Ising model on the lattice of coupled ladders, with J₁, J₁′, J₂, J₃, J₄ and h

The infinite lattice of coupled ladders has sites (0,0), (3,0), repeated with periods (0,3) and (7,0), with metric R² = x² + y². Each site has a spin σ = ±1, and H = Σ J σᵢσⱼ − Σ h σᵢ, counting each pair once, with couplings labelled by symmetry class.

class | R² | example | pairs per site
1 | 9 | (0,0) to (0,3) | 1
1′ | 9 | (0,0) to (3,0) | 1/2
2 | 16 | (−4,0) to (0,0) | 1/2
3 | 18 | (0,0) to (3,3) | 1
4 | 25 | (−4,0) to (0,3) | 1

Bound the ground-state energy per site, E₀, for (J₁, J₁′, J₂, J₃, J₄, h) = (4, 2, −1, 3, 2, 17), (3, 3, −1, 1, −1, 9), (4, −4, 1, 1, 1, 12) and (4, −1, 1, −1, 1, 4).

With spatial averages M = ⟨σ⟩ and C = ⟨σᵢσⱼ⟩, the energy per site is E = J₁C₁ + (1/2)J₁′C₁′ + (1/2)J₂C₂ + J₃C₃ + J₄C₄ − hM. An inequality that holds in every state of a small cluster can be averaged over all the cluster's symmetry images. That makes it a linear constraint on these moments in any configuration, periodic or not. Below, a, b, c, … are the values on a cluster's sites, in order, and brackets give the classes of their pairs. Each step adds a constraint that the last optimum violates, and minimizes E again. The steps were picked from a wider search, with the final certificate known.

For (4, 2, −1, 3, 2, 17), E = −17M + 4C₁ + C₁′ − (1/2)C₂ + 3C₃ + 2C₄. Term by term, E ≥ −55/2 at the moments (M, C₁, C₁′, C₂, C₃, C₄) = (1, −1, −1, 1, −1, −1).
On the pair a (0,0), b (0,3) [in class 1], L₁ = ⟨(1−a)(1−b)⟩ = 1 − 2M + C₁ ≥ 0. It was −2 at the last optimum; now linear programming gives E ≥ −39/2 at (1, 1, −1, 1, −1, −1).
On (0,0), (3,3) [in class 3], L₂ = ⟨(1−a)(1−b)⟩ = 1 − 2M + C₃ ≥ 0. It was −2; now E ≥ −27/2 at (1, 1, −1, 1, 1, −1).
On (−4,0), (0,3) [in class 4], L₃ = ⟨(1−a)(1−b)⟩ = 1 − 2M + C₄ ≥ 0. It was −2; now E ≥ −21/2 at (0, −1, −1, 1, −1, −1).
On the right triangle a (0,0), b (3,0), c (0,3) [ac in class 1; ab in 1′; bc in 3], ⟨(a+b+c)²⟩ = 3 + 2C₁ + 2C₁′ + 2C₃ ≥ 1, as the sum is odd, so L₄ = 1 + C₁ + C₁′ + C₃ ≥ 0. It was −2; now E ≥ −10 at (1/2, 0, −1, 1, 0, 0).
On (0,0), (3,0) [in class 1′], L₅ = ⟨(1−a)(1−b)⟩ = 1 − 2M + C₁′ ≥ 0. It was −1; now E ≥ −19/2 at (1/3, −1/3, −1/3, 1, −1/3, −1/3).
On the square a (0,0), b (3,0), c (0,3), d (3,3) [ac, bd in 1; ab, cd in 1′; ad, bc in 3], ⟨(a+b+c+d−1)²⟩ = 5 − 8M + 4C₁ + 4C₁′ + 4C₃ ≥ 1, so L₆ = 1 − 2M + C₁ + C₁′ + C₃ ≥ 0. It was −2/3; now E ≥ −9 at (1/2, 0, 0, 1, 0, 0).
The certificate is E + 9 = (13/4)L₁ + (9/4)L₂ + 2L₃ + (1/4)L₅ + (3/4)L₆ + (1/2)(1 − C₂), in which no term is negative. From above, a search of periodic cells suggests σ = −1 only where 2x + y ≡ 0 mod 4 (8-site cell). Per cell 4 of 8, 2 of 4, 0 of 4, 4 of 8 and 4 of 8 pairs are antiparallel, which matches the optimum, so E₀ = −9.
Relative to the ordering energy (a uniformly random configuration’s energy minus this one’s), 9, the gap went 206%, 117%, 50%, 17%, 11%, 5.6%, 0, and dropping one constraint reopens it to 72% (L₁), 50% (L₂), 28% (L₃), 5.6% (L₅) or 5.6% (L₆). For general couplings the multipliers are (2J₁ − J₁′ − 2J₃ − 2J₄ + h)/4 on L₁, (2J₃ + h − 2J₁ − J₁′ − 2J₄)/4 on L₂, J₄ on L₃, (J₁′ + h − 2J₁ − 2J₃ − 2J₄)/4 on L₅, (2J₁ + J₁′ + 2J₃ + 2J₄ − h)/4 on L₆ and −J₂/2 on (1 − C₂). Varying h alone, the proof holds for 16 ≤ h ≤ 20. Below 16 the structure is beaten by σ = −1 only where y ≡ 0 mod 2 (4-site cell), with moments (0, −1, 1, 1, −1, −1). Above 20 it is beaten by σ = +1 everywhere, with moments (1, 1, 1, 1, 1, 1).

For (3, 3, −1, 1, −1, 9), E = −9M + 3C₁ + (3/2)C₁′ − (1/2)C₂ + C₃ − C₄. With L₁ to L₆, E ≥ −6 at (1/2, 0, 0, 1, 0, 1).
On (−4,0), (0,0), (0,3) [bc in 1; ab in 2; ac in 4], (b+c−a)² ≥ 1 gives L₇ = 1 + C₁ − C₂ − C₄ ≥ 0. It was −1; now E ≥ −11/2 at (1/2, 0, 0, 0, 0, 1).
The certificate is E + 11/2 = (9/4)L₁ + (3/4)L₂ + (5/4)L₅ + (1/4)L₆ + (1/2)L₇ + (1/2)(1 − C₄). Take σ = −1 only at (0,0), (−4,3), with periods (0,6), (14,0) (8-site cell). Per cell 4 of 8, 2 of 4, 2 of 4, 4 of 8 and 0 of 8 pairs are antiparallel, which matches the optimum, so E₀ = −11/2.
Relative to the ordering energy, 11/2, the gap went 9.1%, 0, and dropping one constraint reopens it to 82% (L₁), 27% (L₂), 45% (L₅), 3.0% (L₆) or 9.1% (L₇). The simpler choice of σ = +1 everywhere has moments (1, 1, 1, 1, 1, 1), so the certificate's nonzero term is L₆ = 2, and it lies (1/4)·2 = 1/2 above the lower bound.

For (4, −4, 1, 1, 1, 12), E = −12M + 4C₁ − 2C₁′ + (1/2)C₂ + C₃ + C₄. With L₁ to L₇, E ≥ −17/2 at (1, 1, 1, −1, 1, 1).
On (−4,0), (0,0) [in class 2], L₈ = ⟨(1−a)(1−b)⟩ = 1 − 2M + C₂ ≥ 0. It was −2, but (0, −1, 1, −1, −1, −1) still reaches −17/2.
On the sites of L₇, (a+b+c)² ≥ 1 gives L₉ = 1 + C₁ + C₂ + C₄ ≥ 0. It was −2; now E ≥ −49/6 at (1/3, −1/3, 1, −1/3, −1/3, −1/3).
On the rectangle a (−4,0), b (0,0), c (−4,3), d (0,3) [ac, bd in 1; ab, cd in 2; ad, bc in 4], ⟨(a+b+c+d−1)²⟩ = 5 − 8M + 4C₁ + 4C₂ + 4C₄ ≥ 1, so L₁₀ = 1 − 2M + C₁ + C₂ + C₄ ≥ 0. It was −2/3; now E ≥ −8 at (1/2, 0, 1, 0, 0, 0).
The certificate is E + 8 = (15/4)L₁ + L₂ + (3/4)L₃ + (1/4)L₈ + (1/4)L₁₀ + 2(1 − C₁′). Take σ = −1 only where 2x + 7y ≡ 0, 6 mod 28 (8-site cell). Per cell 4 of 8, 0 of 4, 2 of 4, 4 of 8 and 4 of 8 pairs are antiparallel, which matches the optimum, so E₀ = −8.
Relative to the ordering energy, 8, the gap went 6.3%, 6.3%, 2.1%, 0, and dropping one constraint reopens it to 31% (L₁), 19% (L₂), 19% (L₃), 6.3% (L₈) or 2.1% (L₁₀). As C₁ = (1/2)L₁ − (1/2)L₃ − (1/2)L₈ + (1/2)L₁₀, any configuration within ε of E₀ has −2ε ≤ C₁ ≤ 2ε.

For (4, −1, 1, −1, 1, 4), E = −4M + 4C₁ − (1/2)C₁′ + (1/2)C₂ − C₃ + C₄. With L₁ to L₁₀, E ≥ −6 at (0, −1, 1, 1, 1, −1).
On the sites of L₄, (a−b+c)² ≥ 1 gives L₁₁ = 1 + C₁ − C₁′ − C₃ ≥ 0. It was −2; now E ≥ −5 at (0, −1, −1, 1, 1, −1).
The certificate is E + 5 = L₁ + L₁₀ + (1/2)L₁₁ + (3/2)(1 + C₁) + (1/2)(1 − C₂) + (1/2)(1 − C₃). Take σ = −1 only where x + y ≡ 0 mod 2 (4-site cell). Per cell 4 of 4, 2 of 2, 0 of 2, 0 of 4 and 4 of 4 pairs are antiparallel, which matches the optimum, so E₀ = −5.
Relative to the ordering energy, 5, the gap went 20%, 0, and dropping one constraint reopens it to 20% (L₁₁). Dropping just L₁ or L₁₀ costs nothing. For general couplings the multipliers are (h − 2J₄)/2 on L₁, J₄ on L₁₀, −J₁′/2 on L₁₁, (2J₁ + J₁′ − h)/2 on (1 + C₁), (2J₄ − J₂)/2 on (1 − C₂) and (J₁′ − 2J₃)/2 on (1 − C₃). Varying J₃ alone, the proof holds for J₃ ≤ −1/2. Above −1/2 the structure is beaten by σ = −1 only where y ≡ 0 mod 2 (4-site cell), with moments (0, −1, 1, 1, −1, −1).

The searches whose results were kept took 0.4 s.